How a potential on H polarizes the rest of HOAs

HOAs lies in the yz plane, with z pointing from O to As and H on the +y side. It has O–H = 0.97 Å, O–As = 1.78 Å and ∠HOAs = 110°. Ĥ is the Coulomb Hamiltonian of 12 electrons (30 more are frozen) in 9 orbitals: 12a′² 13a′² 14a′² 5a″² 15a′² 16a′² of Hartree–Fock (RHF) in cc-pVDZ, and the 3 virtual combinations closest to the STO-3G space. Its rounded integrals define a finite-basis problem, not the continuum one. Energies are in Eh, with totals counted from E(RHF) = −2309.549 Eh. The Fock levels are 12a′ −1.344 (76% on O), 13a′ −0.768 (52% on As), 14a′ −0.636 (66% on O), 5a″ −0.522 (91% on O), 15a′ −0.501, 16a′ −0.279 (95% on As), 6a″ 0.063 (91% on As), 17a′ 0.304 (68% on As) and 18a′ 0.567 (59% on H). Percentages are uncertified weights of orbitals on atoms and, below, of vectors in excitations i → a of the RHF determinant (only the largest are listed).

ψ is the lowest of 1316 ¹A′ states (in Cs), with energy E₀. Let O_b be the number of valence electrons on atom b, in Löwdin-orthogonalized projections of the valence STO-3G functions. Adding −εO_a to Ĥ, where a is H, changes ⟨O_b⟩ by εR_b to first order. Bound R_b, first when b is As. Bounds are rounded outwards. Widths are taken from the printed bounds; other table entries, intermediate steps and diagnostics use unrounded values.

As an exception, the self-response's ratio to the uncoupled one comes from the printed numbers. Its range is rounded outwards.

R_b = 2⟨f|K⁻¹|g⟩, where K = Ĥ − E₀, and f and g are the parts of O_aψ and O_bψ orthogonal to ψ. An untimed diagonalization, then verified, supplies ψ and the gap in K ⪰ Δ for each symmetry in which f has a part:
symmetry | states | lowest state | Δ | f consists of | ‖f‖ | ‖g‖ | ⟨f, g⟩
¹A′ | 1315 | 94% 16a′² → 6a″² | 0.119 | 35% 12a′ → 18a′ and 27% 14a′ → 18a′ | 0.6228 | 0.6727 | −0.0563

For any x and y, with residuals r = f − Kx and s = g − Ky, J = ⟨f, y⟩ + ⟨x, s⟩ is off by ⟨r|K⁻¹|s⟩. As ‖2K⁻¹ − 1/Δ‖ ≤ 1/Δ, R_b lies in 2J + (⟨r, s⟩ ± ‖r‖‖s‖)/Δ (Barnsley–Robinson). With x = y = 0 this is (−0.05626 ± 0.6228×0.6727)/0.119 ≈ [−4.00, 3.05]. Taking x = f/ω, with f's mean excitation energy ω = 1.13, and y likewise, gives −0.2489 + (−0.01502 ± 0.1875×0.3266)/0.119 ≈ [−0.89, 0.14]. Later rows make J stationary in larger spaces: the span of O_cψ over all atoms c, or excitations of the determinant. Widths are relative to the uncertified R_b = −0.324.
x and y | dimension | ms | 2J | centre shift | ± | R_b | relative width | R_a
x = y = 0 | 0 | 5 | 0 | −0.473 | 3.521 | [−4.00, 3.05] | 2180% | [0.00, 6.52]
x ∝ f, y ∝ g | 1 | 8 | −0.249 | −0.126 | 0.515 | [−0.89, 0.14] | 318% | [0.68, 1.29]
span of all O_cψ | 2 | 7 | −0.249 | −0.274 | 0.496 | [−1.02, −0.02] | 309% | [0.70, 1.28]
singles | 11 | 26 | −0.28 | −0.11 | 1.491 | [−1.89, 1.11] | 926% | [0.67, 2.19]
up to doubles | 105 | 28 | −0.338 | 0.197 | 0.864 | [−1.01, 0.73] | 537% | [0.70, 1.84]
up to triples | 395 | 20 | −0.328 | 0.067 | 0.164 | [−0.43, −0.09] | 105% | [0.76, 0.88]
up to quadruples | 890 | 42 | −0.3249 | 0.0077 | 0.0171 | [−0.335, −0.300] | 11% | [0.770, 0.790]
up to quintuples | 1215 | 68 | −0.3244 | 0.0013 | 0.00176 | [−0.3249, −0.3213] | 1.1% | [0.7708, 0.7721]

2J is no bound off the diagonal: it is too high in the row 'x ∝ f, y ∝ g' and too low in 'up to doubles'. The 2 vectors made from the correlated ψ give an interval 1.7 times narrower than the 105 excitations of the determinant.

For all atoms, beside the uncertified sum over uncoupled RHF orbitals:
b | bonds from H | ⟨f, g⟩ | uncoupled | x ∝ f, y ∝ g | span of all O_cψ | up to quintuples | first of all the trial spaces to fix the sign
H | 0 | 0.3879 | 0.661 | [0.68, 1.29] | [0.70, 1.28] | [0.7708, 0.7721] | x ∝ f, y ∝ g
O | 1 | −0.3317 | −0.644 | [−1.02, −0.11] | [−0.89, −0.05] | [−0.4507, −0.4461] | x ∝ f, y ∝ g
As | 2 | −0.0563 | −0.018 | [−0.89, 0.14] | [−1.02, −0.02] | [−0.3249, −0.3213] | span of all O_cψ

Alternation of the sign with the number of bonds provably fails at As. By the best bounds on R_a, the self-response is 1.16 to 1.17 times the uncoupled one.